Sharing out the kinetic energy in H₆⁵⁺ as a piece of the body-centred cubic lattice

Nuclei 1–6, each of charge 1, are fixed at (0,1,0), (1,0,1), (2,1,0), (3,2,1), (4,1,2) and (5,2,1), in units of 1.2/√3. An electron in ℝ³, at distances r₁, …, r₆ from them, has H = −½Δ − 1/r₁ − … − 1/r₆ in atomic units. How well do fragments of fewer than 6 nuclei bound its ground energy E from below?

Bounds are rounded outwards (lower ones down, upper ones up). Gaps, and the percentages of them closed, come from the printed bounds.

The point group C₂ makes the sites within {1,6}, {2,5} and {3,4} equivalent. The distances are
site | to 1 | to 2 | to 3 | to 4 | to 5 | to 6
1 | 0 | 1.2 | 1.39 | 2.30 | 3.10 | 3.6
2 | 1.2 | 0 | 1.2 | 1.96 | 2.30 | 3.10
3 | 1.39 | 1.2 | 0 | 1.2 | 1.96 | 2.30

If H is an average of Hamiltonians with charges on fewer sites, E is at least the average of their ground energies, since H's ground state is a trial state for each of these fragments. If each fragment's weight is shared among its images under C₂, it's enough to match the total charges 2 on {1,6}, 2 on {2,5} and 2 on {3,4}. Single atoms do best with charge 6 each and the weights 1/3, 1/3 and 1/3, which gives E ≥ −18. For more sites, a search with linear programs picks weights, and charges in steps of 0.5. Beyond pairs it skips some sets of sites, favouring the most spread out. Pairs are certified in spheroidal coordinates, larger fragments by Birman–Schwinger.

With nearest-neighbour pairs:
−½Δ − 3/r₁ − 3/r₂ (sites 1.2 apart) ≥ −7.520, weight 2/3
−½Δ − 3/r₃ − 3/r₄ (sites 1.2 apart) ≥ −7.520, weight 1/3
The charges add up: (2/3)(3) = 2 on {1,6}; (2/3)(3) = 2 on {2,5}; (1/3)(6) = 2 on {3,4}. So E ≥ −(2/3)(7.520) − (1/3)(7.520) ≥ −7.520.

With all pairs:
−½Δ − 3/r₁ − 3/r₄ (sites 2.30 apart) ≥ −5.861, weight 1/3
−½Δ − 3/r₁ − 3/r₅ (sites 3.10 apart) ≥ −5.477, weight 1/3
−½Δ − 3/r₂ − 3/r₄ (sites 1.96 apart) ≥ −6.149, weight 1/3
The charges add up: (1/3)(3) + (1/3)(3) = 2 on {1,6}; (1/3)(3) + (1/3)(3) = 2 on {2,5}; (1/3)(3) + (1/3)(3) = 2 on {3,4}. So E ≥ −(1/3)(5.861) − (1/3)(5.477) − (1/3)(6.149) ≥ −5.829.

With triples:
−½Δ − 2/r₁ − 1.5/r₃ − 2/r₄ (sites 1.39, 2.30, 1.2 apart) ≥ −4.557, weight 1/11
−½Δ − 1.5/r₁ − 1.5/r₃ − 2/r₅ (sites 1.39, 3.10, 1.96 apart) ≥ −3.441, weight 9/44
−½Δ − 2/r₁ − 2/r₃ − 2.5/r₅ ≥ −4.987, weight 7/11
−½Δ − 1.5/r₁ − 1.5/r₃ − 2/r₆ (sites 1.39, 3.6, 2.30 apart) ≥ −3.230, weight 3/44
The charges add up: (1/11)(2) + (9/44)(1.5) + (7/11)(2) + (3/44)(3.5) = 2 on {1,6}; (9/44)(2) + (7/11)(2.5) = 2 on {2,5}; (1/11)(3.5) + (9/44)(1.5) + (7/11)(2) + (3/44)(1.5) = 2 on {3,4}. So E ≥ −(1/11)(4.557) − (9/44)(3.441) − (7/11)(4.987) − (3/44)(3.230) ≥ −4.512.

With quadruples:
−½Δ − 1.5/r₁ − 1.5/r₂ − 1.5/r₄ − 1.5/r₅ (sites 1.2, 2.30, 3.10, 1.96, 2.30, 1.2 apart) ≥ −4.110, weight 1/4
−½Δ − 1.5/r₁ − 1.5/r₂ − 1.5/r₄ − 1.5/r₆ (sites 1.2, 2.30, 3.6, 1.96, 3.10, 1.39 apart) ≥ −3.911, weight 1/4
−½Δ − 1.5/r₁ − 1/r₃ − 1/r₄ − 1.5/r₅ (sites 1.39, 2.30, 3.10, 1.2, 1.96, 1.2 apart) ≥ −3.347, weight 1/4
−½Δ − 2/r₁ − 1.5/r₃ − 1.5/r₄ − 2/r₅ ≥ −5.283, weight 1/4
The charges add up: (1/4)(1.5) + (1/4)(3) + (1/4)(1.5) + (1/4)(2) = 2 on {1,6}; (1/4)(3) + (1/4)(1.5) + (1/4)(1.5) + (1/4)(2) = 2 on {2,5}; (1/4)(1.5) + (1/4)(1.5) + (1/4)(2) + (1/4)(3) = 2 on {3,4}. So E ≥ −(1/4)(4.110) − (1/4)(3.911) − (1/4)(3.347) − (1/4)(5.283) ≥ −4.163.

All 6 nuclei together, with 10 Sturmian shells each, give −3.9277 ≤ E ≤ −3.9203 in 2.4 s. Gaps are measured from −3.9203.
fragments | site sets tried | lower | gap/(−E) | previous gap closed | added time
atoms | 3 | −18 | 359% | – | –
nearest-neighbour pairs | 3 | −7.520 | 92% | 74% | 60 ms
all pairs | 9 | −5.829 | 49% | 47% | 0.2 s
triples | 8 | −4.512 | 15% | 69% | 19 s
quadruples | 8 | −4.163 | 6.2% | 59% | 32 s

By weight, the chosen pairs are 2.45 apart, against 1.96 over all 15 pairs. Searching again without one pair and its equivalents takes −5.829 to −5.879 for {1,4}, −5.861 for {1,5} and −5.861 for {2,4}. The pair bound lets each fragment choose its own state, with these uncertified moments:
state | ⟨−½Δ⟩ | ⟨1/r⟩ at 1,6 | ⟨1/r⟩ at 2,5 | ⟨1/r⟩ at 3,4
{1,4}, charges 3, 3 | 4.26 | 1.69 | – | 1.69
{1,5}, charges 3, 3 | 4.45 | 1.65 | 1.65 | –
{2,4}, charges 3, 3 | 4.11 | – | 1.71 | 1.71
all 6 | 1.0 | 0.609 | 0.776 | 1.09
On average they pay 4.27 of kinetic energy for 10.1 of attraction, where the real state pays 1.0 for 4.9.

The nuclei repel by at least 8.859, so the −7.520 from nearest-neighbour pairs, unlike the atoms' bound, puts this geometry above −0.5, the energy of hydrogen and 5 distant bare nuclei.